Fermions at fillings 3/8, 4/9 and 3/5 of the lowest Landau level, with V₁ = 1, V₅ = 1 and V₇ = 0.3

Spin-polarized fermions on the infinite plane are confined to the lowest Landau level, with ν particles per flux quantum. A pair with relative angular momentum m costs Vₘ, with V₁ = 1, V₅ = 1 and V₇ = 0.3, and all others zero. We bound e, the least energy per particle, in this projected model.

Bounds are rounded outwards: lower ones down, and upper ones (the trial states' energies) up. Gaps and percentages come from the printed numbers.

The guiding centres Rⱼ have a structure factor s = ⟨|Σⱼ exp(ik·Rⱼ)|²⟩/N ≥ 0, averaged over angles and without the mean density's peak. Write x = k² and [f] = ∫s f exp(−x/2) dx. A particle has on average aₘ = 2ν − 2(−1)ᵐ + [Lₘ] ≥ 0 partners of relative angular momentum m, with Laguerre's Lₘ(x). The statistics make aₘ = 0 for even m. Pairs of holes can't be negative in number either, so aₘ ≥ 8 − 4/ν for odd m. With U = L₁ + L₅ + 0.3L₇ = 23/10 − (81/10)x + (163/20)x² − (41/12)x³ + (31/48)x⁴ − (73/1200)x⁵ + (7/2400)x⁶ − (1/16800)x⁷, e = ½ΣVₘaₘ = 2.3ν + 2.3 + [U]/2. Since s ≥ 0, any W ≤ U has [W] ≤ [U]. A certificate is a W whose moment the constraints bound from below. Interval arithmetic proves each inequality for all x > 0.

Those are the pair constraints. For three-fermion operators O, ⟨O†O + OO†⟩ ≥ 0 gives matrix conditions on the same unknowns. T2 is for a pair with odd m and a hole with angular momentum j about it, up to some m + j. Its diagonal is aₘ/4 + [ψ] ≥ 1, where ψ = 2(i!/(i + l)!) xˡ Lᵢ⁽ˡ⁾(x)² exp(−x/2), i = min(m, j) and l = |m − j|. T1 is for three particles, up to some total angular momentum, and starts with 3a₁ + a₃ ≥ 16 − 16/(3ν).

ν = 3/8. No short certificate was found that gains much.

ν = 4/9. Use T2 for m = 1 and j = 5, with ψ = (1/60)x⁴(5 − x)² exp(−x/2). The optimum with pair constraints alone violates it, with a₁/4 + [ψ] = 0.501.
W = −2.17L₀ + 0.395L₁ − 1.23L₂ − 0.7L₄ + 0.27L₅ − 0.38L₆ + 0.3L₇ + 1.58ψ = −3.515 + 3.695x − 2.13x²/2 − 2.8x³/6 + 5.45x⁴/24 − 4.29x⁵/120 + 1.72x⁶/720 − 0.3x⁷/5040 + 1.58ψ ≤ U

x | 0.5 | 1 | 2.1 | 4 | 5.5 | 7 | 10 | 17.1
U | −0.101 | −0.479 | −0.095 | −4.355 | −7.674 | −4.624 | 16.06 | −1090
W | −1.953 | −0.902 | −0.116 | −4.394 | −7.730 | −5.858 | −5.889 | −1100

So [W] = −9.31 + 7.03ν + 0.27a₅ + 0.3a₇ + 1.58(a₁/4 + [ψ] − 1), and e ≥ 299/90 − 5567/1800 = 413/1800.

ν = 3/5. Take W = U.

So [W] = −322/75 + (a₁ − 4/3) + (a₅ − 4/3) + 0.3(a₇ − 4/3), and e ≥ 3.68 − 161/75 = 23/15.

Upper bounds come from Hartree–Fock states. Uniform occupation gives 2νΣVₘ, and each density wave adds its direct energy less its exchange. Laughlin's 1/p state has aₘ = 0 for m < p, so its energy is at most the largest that the constraints then allow. Each crystal starts as named and is iterated towards self-consistency, which changes its pattern where marked. Four crystals that converged poorly are left out.

State | ν = 3/8 | ν = 4/9 | ν = 3/5
uniform occupation | 1.73 | 2.05 | 2.76
stripes | 1.13 (period 3) | 1.49 (period 3) | 2.37 (period 3)
triangular Wigner crystal | 1.50 | 1.64 | 2.56 (of holes)
triangular crystal of 2-particle bubbles | 1.15 (relaxed to another pattern) | – | –
triangular crystal of 3-particle bubbles | 1.36 | – | 2.53 (of holes)
triangular crystal of 4-particle bubbles | 1.40 | 1.74 | –
domains of Laughlin's 1/3 and 2/3 | 2.10 | 2.49 | 3.04

Optimized lower bounds follow, first from the pair constraints up to a given m, and last with one group of them left out.

Constraints | ν = 3/8 | ν = 4/9 | ν = 3/5 | Time
m ≤ 7 | 0 | 0 | 1.53 | 0.02 s
m ≤ 11 | 0 | 0 | 1.53 | 0.03 s
m ≤ 15 | 0 | 0 | 1.53 | 0.04 s
m ≤ 19 | 0 | 0 | 1.53 | 0.05 s
pairs and T1 to 15 | 0 | 0.61 | 1.65 | 0.2 s
pairs and T2 to 4 | 0 | 0 | 1.53 | 0.05 s
pairs and T2 to 10 | 0.28 | 0.76 | 1.83 | 0.7 s
pairs and T1 to 15 and T2 to 16 | 0.40 | 0.86 | 1.91 | 1.1 s
m ≤ 19 without aₘ ≥ 0 | −0.80 | −0.20 | 1.53 | –
m ≤ 19 without hole pairs | – | – | 1.15 | –

With gaps relative to the best trial energy:
At ν = 3/8, 0.40 ≤ e ≤ 1.13 (65%); T1 and T2 close 35% of the gap that pairs leave.
At ν = 4/9, 0.86 ≤ e ≤ 1.49 (42%); T1 and T2 close 58% of the gap that pairs leave.
At ν = 3/5, 1.91 ≤ e ≤ 2.37 (19%); T1 and T2 close 45% of the gap that pairs leave.

The first amplitudes at the relaxations' optima are uncertified. They're left out for ν = 3/8 and ν = 4/9.

m | 1 | 3 | 5 | 7
ν = 3/5: aₘ with pair constraints | 1.33 | 4.14 | 1.33 | 1.33
with T1 and T2 | 1.57 | 3.30 | 1.76 | 1.66
in the best trial state | 1.94 | 2.75 | 2.12 | 2.25